Free energy of the four-state Potts ferromagnet on the Shastry–Sutherland lattice with two types of bond

The infinite Shastry–Sutherland lattice has sites A, B, C and D in each cell (x,y). With a bare letter meaning cell 0, the bonds of type 1 are the translates of A–B, A–B(−1,0), A–C, A–C(0,−1), B–D, B–D(0,−1), C–D and C–D(−1,0); those of type 2 are the translates of A–D(−1,−1) and B–C. Each site has one of the colours a, b, c, d, and δᵢⱼ is 1 for equal colours and 0 otherwise. The Boltzmann weight has a factor (3/2)^δᵢⱼ for each bond of type 1 and (5/2)^δᵢⱼ for each bond of type 2. Z sums these weights on a box of N sites with free boundaries. Bound p = lim (ln Z)/N, which is −βf per site.

Bounds are rounded outwards (lower ones down, upper ones up). Gaps and percentages come from the printed numbers.

The best product state found is uniform. By Gibbs–Bogoliubov, p is at least any state's entropy plus its mean log weight, here ln 4 + (1/2) ln(3/2) + (1/8) ln(5/2), so p ≥ 1.7035.

Order the sites by y, then x, then letter, and write the weight as a product of one factor W per site, which depends on that site and on a few earlier ones, its shield. Summing over the last site turns its W into a number R(shield), and so on backwards, so each site multiplies Z by between min R and max R. Moving a positive factor from some sites in one W to their translates in another leaves p unchanged, and can make R more even. Each site is numbered 0, and its shield 1, 2, … is the first k of its list, but always includes those before the semicolon, with which it interacts.
A: B(−1,0), C(0,−1), D(−1,−1); D(−1,0), D(0,−1), C(1,−1), D(1,−1)
B: A, D(0,−1); D(−1,0), C(1,−1), D(1,−1), C(2,−1), D(−2,0)
C: B, A, D(−1,0); D(1,−1), D(0,−1), D(−2,0), C(1,−1)
D: C, B; D(1,−1), D(−1,0), D(0,−1), C(1,−1), C(2,−1)
Shield states are listed up to permuting the colours.

With nothing moved, only the sites that interact with site 0 matter.
A: W = (3/2)^(δ₀₁ + δ₀₂) · (5/2)^δ₀₃, so R(aaa) = 45/8 + 3 = 69/8, R(aab) = 9/4 + 5/2 + 2 = 27/4, R(aba) = R(abb) = 15/4 + 3/2 + 2 = 29/4, R(abc) = 2×3/2 + 5/2 + 1 = 13/2.
B: W = (3/2)^(δ₀₁ + δ₀₂), so R(aa) = 9/4 + 3 = 21/4, R(ab) = 2×3/2 + 2 = 5.
C: W = (3/2)^(δ₀₂ + δ₀₃) · (5/2)^δ₀₁, so R(aaa) = 45/8 + 3 = 69/8, R(aab) = R(aba) = 15/4 + 3/2 + 2 = 29/4, R(abb) = 5/2 + 9/4 + 2 = 27/4, R(abc) = 5/2 + 2×3/2 + 1 = 13/2.
D: W = (3/2)^(δ₀₁ + δ₀₂), so R(aa) = 9/4 + 3 = 21/4, R(ab) = 2×3/2 + 2 = 5.
Hence 13/2 × 5 × 13/2 × 5 ≤ e^(4p) ≤ 69/8 × 21/4 × 69/8 × 21/4, and 1.740 ≤ p ≤ 1.907.

At k = 2, move factors from 1,3 of A to 0,2 of B; 2,3 of A to 0,3 of C; 1,2 of C to 0,1 of B and 1,2 of D to 0,1 of C.
A: W = (3/2)^(δ₀₁ + δ₀₂) · (5/2)^δ₀₃ · (7/8)^(δ₁₃ + δ₂₃), so R(aaa) = 2205/512 + 3×49/64 = 3381/512, R(aab) = 9/4 + 5/2 + 2 = 27/4, R(aba) = R(abb) = 105/32 + 21/16 + 2×7/8 = 203/32, R(abc) = 2×3/2 + 5/2 + 1 = 13/2.
B: W = (3/2)^(δ₀₁ + δ₀₂) · (8/7)^δ₀₂ · (9/8)^δ₀₁, so R(aa) = 81/28 + 3 = 165/28, R(ab) = 27/16 + 12/7 + 2 = 605/112.
C: W = (3/2)^(δ₀₂ + δ₀₃) · (5/2)^δ₀₁ · (8/7)^δ₀₃ · (8/9)^δ₁₂ · (18/17)^δ₀₁, so R(aaa) = 6.050 + 3×0.889 = 8.717, R(aab) = 3.529 + 1.524 + 2×0.889 = 6.831, R(aba) = 4.538 + 1.500 + 2 = 8.038, R(abb) = 2.647 + 2.571 + 2 = 7.218, R(abc) = 2.647 + 1.500 + 1.714 + 1 = 6.861.
D: W = (3/2)^(δ₀₁ + δ₀₂) · (17/18)^δ₁₂, so R(aa) = 17/8 + 3×17/18 = 119/24, R(ab) = 2×3/2 + 2 = 5.
Hence, rounding outwards, 203/32 × 605/112 × 6.830 × 119/24 ≤ e^(4p) ≤ 27/4 × 165/28 × 8.718 × 5, and 1.764 ≤ p ≤ 1.865.

At k = 3, move factors from 1,3 of A to 0,2 of B; 2,3 of A to 0,3 of C; 1,2 of C to 0,1 of B; 1,3 of C to 0,3 of B and 1,2 of D to 0,1 of C.
A: W = (3/2)^(δ₀₁ + δ₀₂) · (5/2)^δ₀₃ · (8/9)^(δ₁₃ + δ₂₃), so R(aaa) = 40/9 + 3×64/81 = 184/27, R(aab) = 9/4 + 5/2 + 2 = 27/4, R(aba) = R(abb) = 10/3 + 4/3 + 2×8/9 = 58/9, R(abc) = 2×3/2 + 5/2 + 1 = 13/2.
B: W = (3/2)^(δ₀₁ + δ₀₂) · (9/8)^δ₀₂ · (8/7)^δ₀₁ · (13/11)^δ₀₃, so R(aaa) = 3.419 + 3 = 6.419, R(aab) = 2.893 + 1.182 + 2 = 6.075, R(aba) = 2.02597 + 1.68750 + 2 ≈ 5.713, R(abb) = 1.7143 + 1.9943 + 2 ≈ 5.709, R(abc) = 1.714 + 1.688 + 1.182 + 1 = 5.584.
C: W = (3/2)^(δ₀₂ + δ₀₃) · (5/2)^δ₀₁ · (9/8)^δ₀₃ · (7/8)^δ₁₂ · (11/13)^δ₁₃ · (19/18)^δ₀₁, so R(aaa) = 4.9455 + 3×0.7404 ≈ 7.167, R(aab) = 3.4635 + 1.4766 + 2×0.8750 ≈ 6.690, R(aba) = 3.7680 + 1.2692 + 2×0.8462 ≈ 6.730, R(abb) = 2.639 + 2.531 + 2 = 7.170, R(abc) = 2.6389 + 1.5000 + 1.6875 + 1 ≈ 6.826.
D: W = (3/2)^(δ₀₁ + δ₀₂) · (18/19)^δ₁₂, so R(aaa) = R(aab) = 81/38 + 3×18/19 = 189/38, R(aba) = R(abb) = R(abc) = 2×3/2 + 2 = 5.
Hence, rounding outwards, 58/9 × 5.583 × 6.690 × 189/38 ≤ e^(4p) ≤ 184/27 × 6.419 × 7.171 × 5, and 1.771 ≤ p ≤ 1.840.

Next, arbitrary moved factors are optimized for each side separately, the lower one by a local search. The upper bound is then the Markov entropy decomposition, which replaces the entropy per site by that of a site given its shield. Gaps are relative to Δ = p − 1.7036, the gain over uniformly random states, which is 0.0887 at the midpoint of the best bounds.
k | shield states | p ≥ | p ≤ | gap/Δ | time
2 | 14 | 1.768 | 1.849 | 91% | 0.09 s
3 | 20 | 1.777 | 1.820 | 48% | 0.1 s
4 | 60 | 1.783 | 1.812 | 33% | 0.1 s
5 | 204 | 1.7906 | 1.7952 | 5.2% | 0.2 s
6 | 748 | 1.7916 | 1.7933 | 1.9% | 0.5 s
7 | 2,860 | 1.79192 | 1.79263 | 0.80% | 8 s

The Bethe approximation, 1.7811, lies 12% of Δ below the best lower bound. At k = 5, the upper bound is 1.907 with nothing moved, no better with one-site factors, 1.7991 with pairs, 1.7953 with triples and 1.7952 with four-site factors, as with all factors.

The local distribution that attains the k = 7 upper bound has, uncertified, ⟨δᵢⱼ⟩ = 0.369 on type 1 and ⟨δᵢⱼ⟩ = 0.482 on type 2, against 0.250 and 0.250 in the product state. With the weight (5/2)^(δᵢⱼ) changed to w^(δᵢⱼ), w = 25/11 gives p ≤ 1.77023 and w = 11/4 gives p ≤ 1.81617. As p is convex in ln w, with slope (1/2)⟨δᵢⱼ⟩ on type 2, chords to p ≥ 1.79192 prove 0.455 ≤ ⟨δᵢⱼ⟩ ≤ 0.509, averaged over bonds of type 2.